A renormalized lower bound for the spin-1 XYZ chain

Each site n ∈ ℤ has a spin Sₙ of length 1 (ħ = 1), and

H = Σₙ [SˣₙSˣₙ₊₁ + 0.5 SʸₙSʸₙ₊₁ + 0.8 SᶻₙSᶻₙ₊₁].

Bound the ground-state energy per site, e, by consistent marginals that a matrix-product tensor compresses.

Bounds are rounded outwards (lower ones down, upper ones up). Gaps come from the printed numbers.

Turning every second spin by π about y makes the summand −SˣₙSˣₙ₊₁ + 0.5 SʸₙSʸₙ₊₁ − 0.8 SᶻₙSᶻₙ₊₁, and all below is in that frame. Take the matrix-product state with A(+) = [[−3, −2], [−2, −1]], A(0) = [[4, 0], [0, −1]] and A(−) = [[−3, 2], [2, −1]]. On the entries 11, 12, 22 of a symmetric M, its transfer map M → ΣAMAᵀ is [[34, 0, 8], [0, 10, 0], [8, 0, 3]], with leading eigenvalue (37 + √1217)/2 ≈ 35.94. Contracting with the fixed point [[0.805, 0], [0, 0.195]] (shown rounded) on both sides gives ⟨SˣₙSˣₙ₊₁⟩ = 0.8424, ⟨SʸₙSʸₙ₊₁⟩ = −0.2105 and ⟨SᶻₙSᶻₙ₊₁⟩ = 0.2460, so e ≤ −1.1444. Bond dimension χ = 48 gives e ≤ −1.1529. The best product state found has −1.0000, which puts the correlation energy at about 0.1529. Gaps to −1.1529, in brackets below, are fractions of that.

Minimizing the energy over density matrices of a window whose left and right marginals agree gives e ≥ −1.552 on 2 sites (261%), −1.225 on 3 (47%), −1.203 on 4 (33%) and −1.173 on 5 (13%), the last in 1 s.

Beyond four sites, keep only ω = (1⊗W⊗1)ρ(1⊗W⊗1)ᵀ, of side 9χ², where W sends the inner spins to the product of their matrices: ++ → [[13, 8], [8, 5]], +0 → [[−12, 2], [−8, 1]], +− → [[5, −4], [4, −3]], 0+ → [[−12, −8], [2, 1]], 00 → [[16, 0], [0, 1]], 0− → [[−12, 8], [−2, 1]], −+ → [[5, 4], [−4, −3]], −0 → [[−12, −2], [8, 1]], −− → [[13, −8], [−8, 5]], and so on. If R and L multiply in one more spin's matrix on the right and on the left, the next length's ω′ ⪰ 0 has tr_right ω′ = (1⊗R)ω(1⊗R)ᵀ and tr_left ω′ = (L⊗1)ω(L⊗1)ᵀ. The state is also averaged over the rotation by π about z and the rotation by π about x, which the four-site ρ must respect. The true state meets all these conditions whatever the tensor, so each entry below is a lower bound on e. A column ends when it stalls, closes the gap or grows costly.

sites | side of ρ | the tensor above | a χ = 3 tensor with energy −1.1509
6 | 729 | −1.167 (9.2%), 0.1 s | −1.166 (8.6%), 2 s
8 | 6561 | −1.1624 (6.2%), 0.3 s | −1.1587 (3.8%), 5 s
12 | 3¹² | −1.1616 (5.7%), 0.5 s | −1.1567 (2.5%), 9 s
16 | 3¹⁶ | −1.1616 (5.7%), 0.7 s | −1.1566 (2.4%), 12 s
24 | 3²⁴ | not run | −1.1566 (2.4%), 29 s

Compression leaves a gap of 0.0037 at best in this table, 5.4 times smaller than the 0.0201 of five full sites. A random χ = 2 tensor gives −1.176 (15%) on 12 sites. Altogether −1.1566 ≤ e ≤ −1.1529. The lower bound comes from the table's entry for 24 sites and χ = 3, and the upper from the state with χ = 48, by separate certificates that are not printed.

uncertified mean, in the turned frame | optimum on 24 sites, χ = 3 | a trial state of large χ
SˣₙSˣₙ₊₁ | 0.7928 | 0.8151
SʸₙSʸₙ₊₁ | −0.2459 | −0.2295
SᶻₙSᶻₙ₊₁ | 0.3010 | 0.2788